How low can the lattice energy of rigid-ion LaNbO₄ be, over all crystal structures?

Ions are modelled as classical hard spheres with central point charges: La³⁺ of radius 1.15 Å, Nb⁵⁺ of radius 0.65 Å and O²⁻ of radius 1.4 Å. Two ions that don't overlap have the energy Z_i Z_j/r, with r in Å, so the unit is e²/(4πε₀ Å), about 14.4 eV. The radii only define a model, which needn't reproduce a real compound. Bound E₀, the infimum of the Ewald energy per formula unit over all periodic arrangements with the composition LaNbO₄, at any density and with any cell.

Bounds are rounded outwards (lower ones down, upper ones up). Gaps come from the printed bounds.

Onsager spreads each charge over its ion's surface. By Newton's theorem no pair energy changes, and the total with the self-energies Z²/(2R) is a nonnegative field energy. So E₀ ≥ −(9/1.15 + 25/0.65 + 16/1.4)/2 ≈ −(7.8261 + 38.4615 + 11.4286)/2 ≥ −28.9. Shells of like sign may overlap, since that only lowers their repulsion. So the cations' shells can grow by δ if the anions' shrink by δ. The best δ solves 9/(1.15 + δ)² + 25/(0.65 + δ)² = 16/(1.4 − δ)², and δ = 0.53 gives E₀ ≥ −(9/1.68 + 25/1.18 + 16/0.87)/2 ≈ −(5.3571 + 21.1864 + 18.3908)/2 ≥ −22.47.

The contact distances are La–La 2.3, La–Nb 1.8, La–O 2.55, Nb–Nb 1.3, Nb–O 2.05, O–O 2.8, and the radius ratios are 0.82 and 0.46. Each structure type (or its antitype) below has its free parameters tuned within a range and is shrunk until ions touch. Only the nearest shells are listed.
type | O around La | O around Nb | touching, to 0.5% | volume (Å³) | E, at most
TlAlF₄ (c/a = 1.68) | 8 at 3.22, 8 at 4.01 | 6 at 2.05, 16 at 4.59 | Nb–O, O–O | 116 | −17.29
zircon (c/a = 0.94) | 4 at 2.56, 4 at 2.62 | 4 at 2.05, 12 at 4.19–4.20 | La–O, Nb–O, O–O | 115 | −16.87
The first is P4/mmm with a = 4.101 and c/a = 1.683, La at (1/2, 1/2, 1/2), Nb at (0, 0, 0), O at (0, 1/2, 0) and (0, 0, 0.297).
The TlAlF₄ type lies 5.18 above the better smearing bound. No shells overlap in it, so all of that is field energy.

More generally, replace each pair energy by a smooth h_ij(r) that is no larger beyond contact. If the matrix of Fourier transforms ĥ_ij(k) is positive semidefinite, the sum of h over all pairs and self-pairs is a sum of squares over k, so E₀ ≥ −[h_LaLa(0) + h_NbNb(0) + 4h_OO(0)]/2. A semidefinite program takes h_ij as a Gaussian-smoothed pair energy plus a polynomial in r² times a Gaussian, and interval arithmetic verifies it. Its dual is the relaxed optimum, a set of neighbour shells (uncertified, and counted only above 0.02 neighbours) that no crystal need have. Gaps are relative to the best lattice energy found.
method | O touching La | O touching Nb | h_LaLa(0), h_NbNb(0), h_OO(0) | lower bound | gap | seconds (per Gaussian width)
ionic radii | – | – | 7.826, 38.462, 2.857 | −28.9 | 67% | –
shifted radii | – | – | 5.357, 21.186, 4.598 | −22.47 | 30% | –
degree 3 | 3.38 | 10.6 | 4.352, 15.894, 4.793 | −19.71 | 14% | 0.8
degree 7 | 4.69 | 9.03 | 4.334, 15.866, 4.557 | −19.22 | 11% | 1.2
degree 15 | 4.88 | 8.85 | 4.320, 15.834, 4.546 | −19.17 | 11% | 2.4
degree 23 | 4.89 | 8.85 | 4.319, 15.834, 4.545 | −19.17 | 11% | 3.6
So −19.17 ≤ E₀ ≤ −17.29.

nearest shells | relaxed optimum | TlAlF₄ type
La around La | 5.08 at 6.73 | 4 at 4.10, 4 at 5.80
Nb around La | 6.14 at 3.97, 7.16 at 6.22 | 8 at 4.51, 16 at 7.35
O around La | 4.89 at 2.55, 9.36 at 4.27 | 8 at 3.22, 8 at 4.01
Nb around Nb | 10.4 at 3.49, 0.29 at 4.22 | 4 at 4.10, 4 at 5.80
O around Nb | 8.85 at 2.05, 19.7 at 3.73 | 6 at 2.05, 16 at 4.59
O around O | 11.9 at 2.80, 11.6 at 4.22 | 0.5 at 2.80, 6 at 2.90
Without the hard cores between like charges, the bound falls to −20.13, and the optimum has O–O pairs at 2.31.